The second light-hole miniband of a GaAs/AlGaAs superlattice with eight layers in 36.5 nm

At zero in-plane momentum, a light hole's envelope u(z) has H = −(d/dz) p (d/dz) + V, with p = (38.1/m) meV nm² for a relative mass m. These model layers repeat without end:

layer | material | d (nm) | V (meV) | m
1 | Al0.4Ga0.6As | 2 | 200 | 0.13
2 | GaAs | 6 | 0 | 0.09
3 | Al0.2Ga0.8As | 2 | 100 | 0.11
4 | GaAs | 7 | 0 | 0.09
5 | Al0.4Ga0.6As | 2 | 200 | 0.13
6 | GaAs | 7 | 0 | 0.09
7 | Al0.3Ga0.7As | 2.5 | 150 | 0.12
8 | GaAs | 8 | 0 | 0.09

Enclose miniband 2 for all Bloch vectors, in meV.

All bounds are rounded outwards (lower ones down, upper ones up). Widths, gaps and percentages come from the printed bounds.

A free (Neumann) cut lets u jump, so it can only lower the levels. A hard (Dirichlet) one forces u = 0, and can only raise them. Neither leaves any dependence on the Bloch vector. Cutting all eight interfaces leaves boxes with levels V + p(jπ/d)², from j = 0 if free and j = 1 if hard. Here p ≈ 293, 423.3, 346.4, 423.3, 293, 423.3, 317.5, 423.3 and pπ²/d² ≈ 723, 116, 855, 85.3, 723, 85.3, 501, 65.3. Rounded outwards, the free levels start 0, 0, 0 and the hard ones 66, 86, 86.

Cutting through the middles of layers 1, 3, 5 and 7 leaves four wells.

between layers | lowest free levels ≥ | lowest hard levels ≤
1 and 3 | 26.8 | 61.0
3 and 5 | 22.7, 105.7 | 48.5
5 and 7 | 27.8 | 46.3, 187.4
7 and 1 | 23.7, 98.0 | 37.8, 152.8

Sorted, these put miniband 2 in [23.7, 46.3] and miniband 3 above 26.8, which doesn't separate them.

Each level is certified by a count. A layer's solution with end values u and w gives ⟨H − E⟩ = a(u² + w²) − 2buw, where q = √(|E − V|/p), a = pq cot qd and b = pq/sin qd (hyperbolic if E < V). Adding these forms gives an exact Schur complement, a cyclic matrix in which neighbouring interfaces couple by −b (the last by +b if u is antiperiodic). So the levels below E number Σ ⌊qd/π⌋, over layers with E > V, plus that matrix's negative pivots (Wittrick–Williams).

By Floquet theory the bottom of miniband 2 is the second antiperiodic level. At E = 27.5, with p and q unrounded in the later columns:

layer | E − V | q | qd | a | b
1 | −172.5 | 0.7672 | 1.534 | 246.766 | 101.674
2 | 27.5 | 0.2549 | 1.529 | 4.486 | 107.990
3 | −72.5 | 0.4575 | 0.915 | 219.016 | 151.184
4 | 27.5 | 0.2549 | 1.784 | −23.372 | 110.399
5 | −172.5 | 0.7672 | 1.534 | 246.766 | 101.674
6 | 27.5 | 0.2549 | 1.784 | −23.372 | 110.399
7 | −122.5 | 0.6211 | 1.553 | 215.710 | 87.391
8 | 27.5 | 0.2549 | 2.039 | −54.563 | 120.908

From the interface before layer 1, the diagonal is 192.203, 251.252, 223.502, 195.644, 223.394, 223.394, 192.338, 161.147 and the corner entry 120.908. These rounded entries have pivots 192, 197, 164, 56.7, 8.3, −1029, 204, 0.080, of the same signs as the exact ones, so the count is 0 + 1 = 1 and the bottom is above 27.5.

The top of miniband 2 is the second periodic level. At E = 30.4:

layer | E − V | q | qd | a | b
1 | −169.6 | 0.7607 | 1.521 | 245.28 | 102.26
2 | 30.4 | 0.2680 | 1.608 | −4.21 | 113.52
3 | −69.6 | 0.4483 | 0.897 | 217.27 | 151.99
4 | 30.4 | 0.2680 | 1.876 | −35.72 | 118.93
5 | −169.6 | 0.7607 | 1.521 | 245.28 | 102.26
6 | 30.4 | 0.2680 | 1.876 | −35.72 | 118.93
7 | −119.6 | 0.6138 | 1.534 | 213.86 | 88.12
8 | 30.4 | 0.2680 | 2.144 | −73.20 | 135.01

From the interface before layer 1, the diagonal is 172.08, 241.07, 213.06, 181.55, 209.56, 209.56, 178.14, 140.66 and the corner entry −135.01. These rounded entries have pivots 172, 180, 142, 18.4, −559, 228, 116, −2.9, of the same signs as the exact ones, so the count is 0 + 2 = 2 and the top is below 30.4.

Bisecting on the same count gives the levels for each choice of cut:

cut at | bottom ≥ | top ≤ | excess over the last row's width | time
every interface | 0 | 86 | 2950% | –
every barrier | 23.7 | 46.3 | 701% | 1.2 s
middle of layer 1 only | 26.29 | 31.12 | 71% | 0.3 s on average
middle of layer 2 only | 26.93 | 31.59 | 65% | –
middle of layer 3 only | 26.39 | 35.12 | 210% | –
middle of layer 4 only | 27.49 | 36.44 | 217% | –
middle of layer 5 only | 27.44 | 30.93 | 24% | –
middle of layer 6 only | 27.31 | 30.50 | 13% | –
middle of layer 7 only | 27.37 | 33.09 | 103% | –
middle of layer 8 only | 26.72 | 35.72 | 219% | –
no cut | 27.50 | 30.32 | – | 0.4 s

The free cut in layer 1 loses about 1.2 at the bottom. Adding γu² just after it and subtracting γu² just before it changes nothing in the uncut crystal, but makes the bound 27.23 at γ = −100, 27.50 at γ = −200 and 27.33 at γ = −410 meV nm. These γ are chosen from the uncut crystal's edge state, as about half, once and twice its p(du/dz)/u ≈ −204 there.

With no cut, the bottom is also at most 27.51 and the top at least 30.31, so the width lies in [2.80, 2.82]. Miniband 1 ends in [26.20, 26.21], so the gap below lies in [1.29, 1.31]. Miniband 3 starts in [36.50, 36.51], so the gap above lies in [6.18, 6.20].